Torsional levels of 1,1,2,2-tetrachloro-1,2-difluoroethane

Let φ be the F–C–C–F dihedral angle of 1,1,2,2-tetrachloro-1,2-difluoroethane (SMILES FC(Cl)(Cl)C(F)(Cl)Cl). In cm⁻¹, on 2π-periodic functions,

H = −F d²/dφ² + V, F = 0.158, V = 1950 + 181 cos φ + 133 cos 2φ + 1929 cos 3φ + 2 cos 4φ − 25 cos 5φ.

V was fitted to MP2/def2-TZVP energies along a relaxed scan (rms error 60 cm⁻¹), and F to the inverse reduced moment of inertia; the rounded numbers define H. Let E₀ < E₁ < … be the levels whose states are even in φ. Bound the ground level E₀ and the spacings above it, and find what they prove about the shape of 1,1,2,2-tetrachloro-1,2-difluoroethane. All claims are about this model, not about experiment.

Bounds, including derived ones, the tabulated min U and any figure marked "at least", are rounded outwards (lower ones down, upper ones up). Percentages come from the printed numbers.

Between 0° and 180°, V peaks at 0° (4170.0) and 120° (3733.5). The well at 62° has V = 24.8316 and V″ = 17903.50, so its harmonic quantum is √(2·0.158·17903.50) = 75.2164 and its harmonic ground level 62.4398. The well at 180° has V = 0.0000 and V″ = 16353.00, so its harmonic quantum is √(2·0.158·16353.00) = 71.8857 and its harmonic ground level 35.9429.

For any S(φ), Barta's inequality with exp S gives E₀ ≥ min U, where U = V − 0.158(S″ + S′²). A cosine series S makes U a polynomial in cos φ, whose minimum is checked by Sturm's theorem.

S = −33 cos φ + 17.5 cos 2φ gives U ≈ 1767.2 + 358.3 cos φ + 230.1 cos 2φ + 1746.5 cos 3φ + 98.8 cos 4φ − 25.0 cos 5φ, with the minima 16.3 at 62° and 16.3 at 180°.

S = −36.1 cos φ + 16.75 cos 2φ − 13.72 cos 3φ gives a U with the minima 35.755 at 62° and 35.751 at 177°.

S = −70.64578 cos φ + 24.63586 cos 2φ − 14.42249 cos 3φ − 4.502285 cos 4φ gives a U with the minima 35.858899 at 62°, 35.858899 at 175° and 35.858901 at 180°.

cosines in S | best min U found | distance to the upper bound 35.859165, relative to the zero-point energy 35.9 | time
1 | 1.5 | 96% | 80 ms
2 | 16.2 | 55% | 90 ms
3 | 35.75 | 0.30% | 100 ms
4 | 35.85889 | 0.00077% | 300 ms

Excited levels need another argument. Keep cos mφ for m ≤ M. Within the omitted waves H ≥ 0.158m², and only the first 5 of them couple back, so a finite matrix bounds every level from below. That floor passes E₁ only from m ≈ √(62.35/0.158) = 19.9. The upper ends are Ritz values, and the results after this table use M = 100. Rows that would repeat the one above are left out.

M | E₀ | E₁ | time
20 | [−445, 52] | [−397, 81] | 20 ms
40 | [−251, 36] | [−204, 63] | 40 ms
60 | [35.85881, 35.85919] | [62.3405, 62.3477] | 70 ms
80 | [35.859164, 35.859165] | [62.347637, 62.347638] | 100 ms

In this table Barta's bound with 4 cosines is passed at M = 80. The lowest harmonic level, 35.9429, is too high by at least 0.083.

With E₁ in [62.347637, 62.347638], the spacing E₁ − E₀ is 26.488 to 26.489. The same truncation works in the other sector, where the bounds are subtracted before rounding. Among sin mφ, the lowest level is 26.488 to 26.489 above E₀. E₀ is about 3697.6 below the lowest peak, at 120°.

Which levels belong to the well at 62°? A Ritz vector's residual, over the certified distance to the neighbouring levels, bounds the error in any probability (Davis–Kahan), here by 3×10⁻⁸. The weights from 0° to 120°, with its symmetric images, are:

level | energy | weight
E₀ | [35.859164, 35.859165] | ≤ 0.001
E₁ | [62.347637, 62.347638] | ≥ 0.999

So E₁ is the first of these levels to lie mostly in that range, and it is below the well's rim, 3733.5. That conformer of 1,1,2,2-tetrachloro-1,2-difluoroethane is 26.488 to 26.489 cm⁻¹ above the ground level. Against the well at 180°, the minima alone would say 24.83, and the harmonic levels 26.50.

Gaps and ratios use the printed bounds unless stated. Intermediate decimals and uncertified values are each rounded from full precision, but the harmonic levels and the differences between wells use the printed ones.